The one-dimensional soft-Coulomb model of [Li–H–H–He]³⁺

Four electrons on a continuous line repel by w(r) = 1/√(r² + 1), in atomic units. Fixed nuclei of charges 3, 1, 1 and 2 at x = −2.25, −0.75, 0.75 and 2.25 attract each with v(x) = −3/√((x + 2.25)² + 1) − 1/√((x + 0.75)² + 1) − 1/√((x − 0.75)² + 1) − 2/√((x − 2.25)² + 1). E is the lowest singlet, and E′ the second singlet. Nuclear repulsion is not included.

Bounds, including those on v, orbital energies and Onsager's cost, are rounded outwards (lower ones down, upper ones up). Gaps and the percentage recovered come from the printed numbers.

Cutting the line at ±10 with Neumann conditions can only lower E, and v ≥ −0.747 outside. With one, two, three or four electrons out there, their repulsion dropped and the rest bounded as below, the energy is at least −9.572 − 0.747 = −10.319, −7.003 − 2 × 0.747 = −8.497, −3.836 − 3 × 0.747 = −6.077 or −4 × 0.747 = −2.988. So a lower bound for |x| < 10 holds on the whole line, up to −10.319.

At the nuclei, v(−2.25) = −3 − 1/√3.25 − 1/√10 − 2/√21.25 = −4.305, v(−0.75) = −3/√3.25 − 1 − 1/√3.25 − 2/√10 = −3.851, v(0.75) = −3/√10 − 1/√3.25 − 1 − 2/√3.25 = −3.613 and v(2.25) = −3/√21.25 − 1/√10 − 1/√3.25 − 2 = −3.522. Inside the cuts, orbitals 1 to 5 have energies of at least −3.836, −3.369, −2.925, −2.387, −1.895. Dropping w gives E ≥ −2 × 3.836 − 2 × 3.369 = −14.410.

Onsager: w is positive definite, so the four electrons with countercharges 1.4, 0.7, 0.8 and 0.9 at −2.25, −0.75, 0.75 and 2.25 have energy ≥ 0, self-terms included. In place of their repulsion, v becomes −1.6/√((x + 2.25)² + 1) − 0.3/√((x + 0.75)² + 1) − 0.2/√((x − 0.75)² + 1) − 1.1/√((x − 2.25)² + 1), at a cost of ½(4 + 1.4² + 0.7² + 0.8² + 0.9²)w(0) + 2.26w(1.5) + 1.75w(3) + 1.26w(4.5) ≤ 6.031. The new levels inside the cuts give E ≥ −2 × 1.681 − 2 × 1.377 − 6.031 = −12.147, recovering 79% of w's effect (about 2.86).

A preliminary trial state gives E ≤ −11.55. Bazley's inequality w ≥ P[P(w + c)⁻¹P]⁻¹P − c holds for any projection P and shift c > 0. If P keeps the orbital products with energy under the cutoff −11.55 + 6c, all others stay at or above −11.55, and a finite matrix gives the bound. Projected singly, the pairs in the orbitals (1,1,2,2), even or odd under exchange, would trade means for harmonic means:
pair | number | ⟨w⟩ | 1/⟨1/(w + 0.1)⟩ − 0.1
(1,1) even | 1 | 0.733 | 0.666
(1,2) odd | 3 | 0.469 − 0.079 ≈ 0.390 | 0.352
(1,2) even | 1 | 0.469 + 0.079 ≈ 0.548 | 0.449
(2,2) even | 1 | 0.612 | 0.497
First order is about −14.410 + 0.733 + 3 × 0.390 + 0.548 + 0.612 ≈ −11.347. The cutoff −10.95 keeps 72 singlets and gives −11.564. The best trial state's main configurations in the first eight orbitals have these uncertified weights.
orbitals | energy | in that matrix's lowest state | in the best trial state
(1,1,2,2) | −2 × 3.836 − 2 × 3.369 = −14.410 | 0.7847 | 0.7827
(1,1,2,3) | −2 × 3.836 − 3.369 − 2.925 = −13.966 | 0.1125 | 0.1127
(1,1,2,4) | −2 × 3.836 − 3.369 − 2.387 = −13.428 | 0.0451 | 0.0456
(1,2,2,3) | −3.836 − 2 × 3.369 − 2.925 = −13.499 | 0.0424 | 0.0414
(1,2,2,4) | −3.836 − 2 × 3.369 − 2.387 = −12.961 | 0.0033 | 0.0036
(1,2,2,5) | −3.836 − 2 × 3.369 − 1.895 = −12.469 | 0.0019 | 0.0021
(1,2,3,3) | −3.836 − 3.369 − 2 × 2.925 = −13.055 | 0.0018 | 0.0019
all others | – | 0.0083 | 0.0100

Rayleigh–Ritz with walls at ±10 gives upper bounds, and gaps are relative to w's effect, 2.86.
c | cutoff | Neumann states | lower | upper | gap | time
0.1 | −10.95 | 72 | −11.564 | −11.551 | 0.45% | 50 ms
0.3 | −9.75 | 197 | −11.5565 | −11.5523 | 0.15% | 90 ms
0.7 | −7.35 | 1007 | −11.55368 | −11.55286 | 0.029% | 0.53 s
So −11.55368 ≤ E ≤ −11.55286. The trial state has ⟨Σw⟩ ≈ 2.69 and largest natural occupations 1.991, 1.968, 0.032, 0.007, with 1.4978, 0.6790, 0.8557 and 0.9675 electrons nearest to x = −2.25, −0.75, 0.75 and 2.25.

The same method encloses the other state.
state | bound without w (inside the cuts) | main orbitals and weight | lower | upper | minus E
second singlet | −13.966 | (1,1,2,3), 56% | −11.02916 | −11.02824 | [0.52370, 0.52544]

Moving the four nuclei gives:
spacings | nuclear repulsion | that plus E | E′ − E
0.5, 0.5, 0.5 | 6w(0.5) + 5w(1) + 6w(1.5) = 12.2303 | [−2.6117, −2.6096] | [0.8820, 0.8859]
1, 1, 1 | 6w(1) + 5w(2) + 6w(3) = 8.3761 | [−4.6808, −4.6795] | [0.7321, 0.7357]
1.5, 1.5, 1.5 | 6w(1.5) + 5w(3) + 6w(4.5) = 6.210923 | [−5.34276, −5.34193] | [0.52370, 0.52544]
2, 2, 2 | 6w(2) + 5w(4) + 6w(6) = 4.8824 | [−5.5700, −5.5661] | [0.3514, 0.3598]
3, 3, 3 | 6w(3) + 5w(6) + 6w(9) = 3.3820 | [−5.6837, −5.6795] | [0.1567, 0.1660]
The total falls at each step outwards.